Masses 1, 5 and 10 with charges 2, 1 and 1 in a 3D trap, at coupling 0.2

In the 3D continuum (ħ = 1), with no exchange symmetry imposed,
H = p₁²/2 + p₂²/10 + p₃²/20 + r₁² + r₂²/2 + r₃²/2 + 0.4/r₁₂ + 0.4/r₁₃ + 0.2/r₂₃.
Bound the lowest energy E.

Final and intermediate bounds are rounded outwards (lower ones down, upper ones up), with their coefficients rounded in the safe direction. Gaps come from the printed bounds.

1. No repulsion. Dropping the positive repulsion leaves independent oscillators, so E ≥ (3/2)(√2 + √5/5 + √10/10) ≥ 3.266.

2. Tangents. By convexity in r², g/r ≥ 3g/(2d) − gr²/(2d³):
d = 1.4: 0.4/r₁₂ ≥ 0.4285 − 0.146r₁₂²/2
d = 1.3: 0.4/r₁₃ ≥ 0.4615 − 0.183r₁₃²/2
d = 1.2: 0.2/r₂₃ ≥ 0.25 − 0.116r₂₃²/2
The potential is then at least 1.14 + Σ Kᵢⱼrᵢ·rⱼ/2, with K = [1.671, 0.146, 0.183; 0.146, 0.738, 0.116; 0.183, 0.116, 0.701].

3. A sum of squares. For symmetric B and the mass matrix M, Σ ‖(∇ⱼ + (Br)ⱼ)ψ‖²/(2mⱼ) ≥ 0 says that the kinetic energy plus r·BM⁻¹Br/2 is at least (3/2)Σ Bᵢᵢ/mᵢ. B = [1.28, 0.09, 0.12; 0.09, 1.88, 0.17; 0.12, 0.17, 2.58] leaves
K − BM⁻¹B = [0.02954, −0.00508, −0.00462; −0.00508, 0.02013, −0.00258; −0.00462, −0.00258, 0.01518],
which is diagonally dominant, hence nonnegative. Dropping it, E ≥ 1.14 + (3/2)(1.28 + 1.88/5 + 2.58/10) = 4.011.

4. A Gaussian trial state. In exp(−r·Cr/20), ⟨pᵢ²⟩ = 0.15Cᵢᵢ, and each Cartesian component has the covariance 5C⁻¹. A component of rᵢⱼ has the variance σ² = 5(C⁻¹ᵢᵢ + C⁻¹ⱼⱼ − 2C⁻¹ᵢⱼ), and ⟨1/rᵢⱼ⟩ = √(2/π)/σ. Take C = [13, 1, 1; 1, 18, 2; 1, 2, 25], whose leading minors are 13, 233, 5759, with C⁻¹ = [446, −23, −16; −23, 324, −25; −16, −25, 233]/5759.
Kinetic energy: 0.075(13 + 18/5 + 25/10) = 1.4325
Trap: (15/2)(2·446 + 324 + 233)/5759 ≤ 1.8871
Repulsion: √(2303.6/π)·(0.4/√816 + 0.4/√711 + 0.2/√607) ≤ 1.0053
So E ≤ 1.4325 + 1.8871 + 1.0053 ≤ 4.325.

Result: 4.011 ≤ E ≤ 4.325. The gap is 29.7% of the trial energy's rise above step 1, 1.059.

Second case. With no exchange symmetry imposed,
H = p₁²/2 + p₂²/10 + p₃²/20 + r₁² + r₂²/2 + r₃²/2 + 1/r₁₂ + 1/r₁₃ + 0.5/r₂₃.

1. No repulsion. As in the last case.

2. Tangents. By convexity in r², g/r ≥ 3g/(2d) − gr²/(2d³):
d = 1.6: 1/r₁₂ ≥ 0.9375 − 0.245r₁₂²/2
d = 1.5: 1/r₁₃ ≥ 1 − 0.297r₁₃²/2
d = 1.4: 0.5/r₂₃ ≥ 0.5357 − 0.183r₂₃²/2
The potential is then at least 2.4732 + Σ Kᵢⱼrᵢ·rⱼ/2, with K = [1.458, 0.245, 0.297; 0.245, 0.572, 0.183; 0.297, 0.183, 0.52].

3. A sum of squares. B = [1.19, 0.16, 0.21; 0.16, 1.61, 0.28; 0.21, 0.28, 2.1] leaves
K − BM⁻¹B = [0.03237, −0.0028, −0.00596; −0.0028, 0.02014, 0.00044; −0.00596, 0.00044, 0.01922],
which is diagonally dominant, hence nonnegative. Dropping it, E ≥ 2.4732 + (3/2)(1.19 + 1.61/5 + 2.1/10) ≥ 5.056.

4. A Gaussian trial state. Take C = [12, 2, 2; 2, 15, 3; 2, 3, 19], whose leading minors are 12, 176, 3200, with C⁻¹ = [276, −32, −24; −32, 224, −32; −24, −32, 176]/3200.
Kinetic energy: 0.075(12 + 15/5 + 19/10) = 1.2675
Trap: (15/2)(2·276 + 224 + 176)/3200 ≤ 2.2313
Repulsion: √(1280/π)·(1/√564 + 1/√500 + 0.5/√464) ≤ 2.2212
So E ≤ 1.2675 + 2.2313 + 2.2212 = 5.72.

Result: 5.056 ≤ E ≤ 5.72. The gap is 27.1% of the trial energy's rise above step 1, 2.454.

Third case. With no exchange symmetry imposed,
H = p₁²/2 + p₂²/10 + p₃²/20 + r₁² + r₂²/2 + r₃²/2 + 2/r₁₂ + 2/r₁₃ + 1/r₂₃.

1. No repulsion. As in the last case.

2. Tangents. By convexity in r², g/r ≥ 3g/(2d) − gr²/(2d³):
d = 1.8: 2/r₁₂ ≥ 1.6666 − 0.343r₁₂²/2
d = 1.7: 2/r₁₃ ≥ 1.7647 − 0.408r₁₃²/2
d = 1.6: 1/r₂₃ ≥ 0.9375 − 0.245r₂₃²/2
The potential is then at least 4.3688 + Σ Kᵢⱼrᵢ·rⱼ/2, with K = [1.249, 0.343, 0.408; 0.343, 0.412, 0.245; 0.408, 0.245, 0.347].

3. A sum of squares. B = [1.1, 0.24, 0.31; 0.24, 1.28, 0.42; 0.31, 0.42, 1.44] leaves
K − BM⁻¹B = [0.01787, 0.00454, 0.0022; 0.00454, 0.00908, 0.0026; 0.0022, 0.0026, 0.00826],
which is diagonally dominant, hence nonnegative. Dropping it, E ≥ 4.3688 + (3/2)(1.1 + 1.28/5 + 1.44/10) ≥ 6.618.

4. A Gaussian trial state. Take C = [11, 3, 3; 3, 12, 4; 3, 4, 14], whose leading minors are 11, 123, 1510, with C⁻¹ = [152, −30, −24; −30, 145, −35; −24, −35, 123]/1510.
Kinetic energy: 0.075(11 + 12/5 + 14/10) = 1.11
Trap: (15/2)(2·152 + 145 + 123)/1510 ≤ 2.8411
Repulsion: √(604/π)·(2/√357 + 2/√323 + 1/√338) ≤ 3.7650
So E ≤ 1.11 + 2.8411 + 3.7650 ≤ 7.717.

Result: 6.618 ≤ E ≤ 7.717. The gap is 24.7% of the trial energy's rise above step 1, 4.451.